Diffusion coefficient of an exclusion process whose hops depend on four neighbours

Each site of an infinite chain is empty (0) or holds a particle (1). Strings of adjacent sites change at these rates:
001000 ⇌ 000100: 3 both ways
001001 ⇌ 000101: 1 both ways
001010 ⇌ 000110: 1 both ways
001011 ⇌ 000111: 5 both ways
011000 ⇌ 010100: 1 both ways
011001 ⇌ 010101: 1 both ways
011010 ⇌ 010110: 1 both ways
011011 ⇌ 010111: 3 both ways
101000 ⇌ 100100: 1 both ways
101001 ⇌ 100101: 1 both ways
101010 ⇌ 100110: 1 both ways
101011 ⇌ 100111: 3 both ways
111000 ⇌ 110100: 5 both ways
111001 ⇌ 110101: 3 both ways
111010 ⇌ 110110: 3 both ways
111011 ⇌ 110111: 5 both ways
In equilibrium the sites are independent, and 0, 1 have probabilities 3/4, 1/4. Particles are conserved, so there is no gap: if nothing else is conserved, hydrodynamics predicts that a wave of small wave number k relaxes at the rate Dk². Bound the Green–Kubo coefficient D.

Bounds are rounded outwards (lower ones down, upper ones up). Percentages come from the printed bounds, and the one after “at least” is rounded down.

The density is 1/4, and the particle number's variance per site is χ = 3/16. By the Varadhan–Spohn formula, Dχ is the infimum of ΣPc(d + δG)². The sum is over the forward moves, of probability P, rate c and particle displacement d, and δG is the change in any weighted count G of local patterns. G = 0 gives Dχ ≤ (243/4096)(3) + (81/4096) + (81/4096) + (27/4096)(5) + (81/4096) + (27/4096) + (27/4096) + (9/4096)(3) + (81/4096) + (27/4096) + (27/4096) + (9/4096)(3) + (27/4096)(5) + (9/4096)(3) + (9/4096)(3) + (3/4096)(5) = 777/2048, so D ≤ 259/128.

Upper bounds. Let N count a pattern, with * for any site. Scaling one count optimally removes b²/A, where b = ΣPc·d·δG and A = ΣPc·δG². For G = N(1*11) − N(11*1), the flux Pc, in units of 1/32768, splits by (d, δG) as (1, −1): 2889, (1, 0): 8517, (1, 1): 891, (1, 2): 135. The distinct gains from a pattern of up to 5 sites that contains no 0, alone or less its mirror image:
G | b | A | D ≤
N(1*11) | −27/1024 | 279/4096 | 1.970
N(1**11) | 81/32768 | 0.07347 | 2.023
N(1*111) | −297/32768 | 0.02898 | 2.009
N(1*11) − N(11*1) | −27/512 | 135/1024 | 1.911
N(1**11) − N(11**1) | 81/16384 | 0.1066 | 2.023
N(1*111) − N(111*1) | −297/16384 | 27/512 | 1.991
Together, N(1*11) − N(11*1), N(1**11) − N(11**1) and N(1*111) − N(111*1) have A = [[135/1024,81/16384,351/8192], [81/16384,0.1066,0.04171], [351/8192,0.04171,27/512]] and b = (−27/512, 81/16384, −297/16384). The weights −A⁻¹b = (0.355, −0.122, 0.152) remove b·A⁻¹b, and give D ≤ 1.906.

Lower bounds. Take other reversible rates a, of either sign, on the same moves, such that forward minus backward rates in a window equal h(window less its last site) − h(window less its first). Then ΣPa·δG = 0 for every G, and Cauchy–Schwarz gives Dχ ≥ (ΣPad)²/Σ(Pa²/c).
With each rule padded to 6 sites, take a = 9 for 001000→000100, 6 for 001001→000101, 4 for 001010→000110, 10 for 001011→000111, 4 for 011000→010100, 1 for 011001→010101, 8 for 011010→010110, 14 for 011011→010111, 6 for 101000→100100, 3 for 101001→100101, 1 for 101010→100110, 7 for 101011→100111, 10 for 111000→110100, 7 for 111001→110101, 14 for 111010→110110, 20 for 111011→110111. Then h = 9[**1**] − 3[**1*1] − 5[**11*] + 9[**111] + 3[*1**1] + 2[*1*1*] − 9[*1*11] − 5[*11**] + 9[*111*] + 3[1**1*] − 3[1*1**] − 9[11*1*] + 9[111**], where brackets test a pattern. So Dχ ≥ (321/256)²/(2475/512), and D ≥ 1.734.

Optimizing over all patterns, or all such rates, within a window:
sites | independent choices of a | D ≥ | D ≤ | seconds
2 | – | – | 2.024 | <0.01
3 | – | – | 2.024 | <0.01
4 | – | – | 1.911 | <0.01
5 | – | – | 1.906 | 0.01
6 | 4 | 1.735 | 1.879 | 0.05
7 | – | – | 1.873 | 0.2
8 | 10 | 1.818 | 1.871 | 0.9
10 | 32 | 1.842 | – | 2

So 1.842 ≤ D ≤ 1.871, a width of 1.5% of the upper bound. The uncorrelated estimate G = 0 is too high by at least 8.1%. With the same rates at other densities (a on 8 sites, G on 7):
density | bound from G = 0 | D ≥ | D ≤
1/28 | 2.740 | 2.727 | 2.732
1/10 | 2.385 | 2.319 | 2.341
1/2 | 2.375 | 2.128 | 2.168
3/4 | 3.399 | 3.281 | 3.296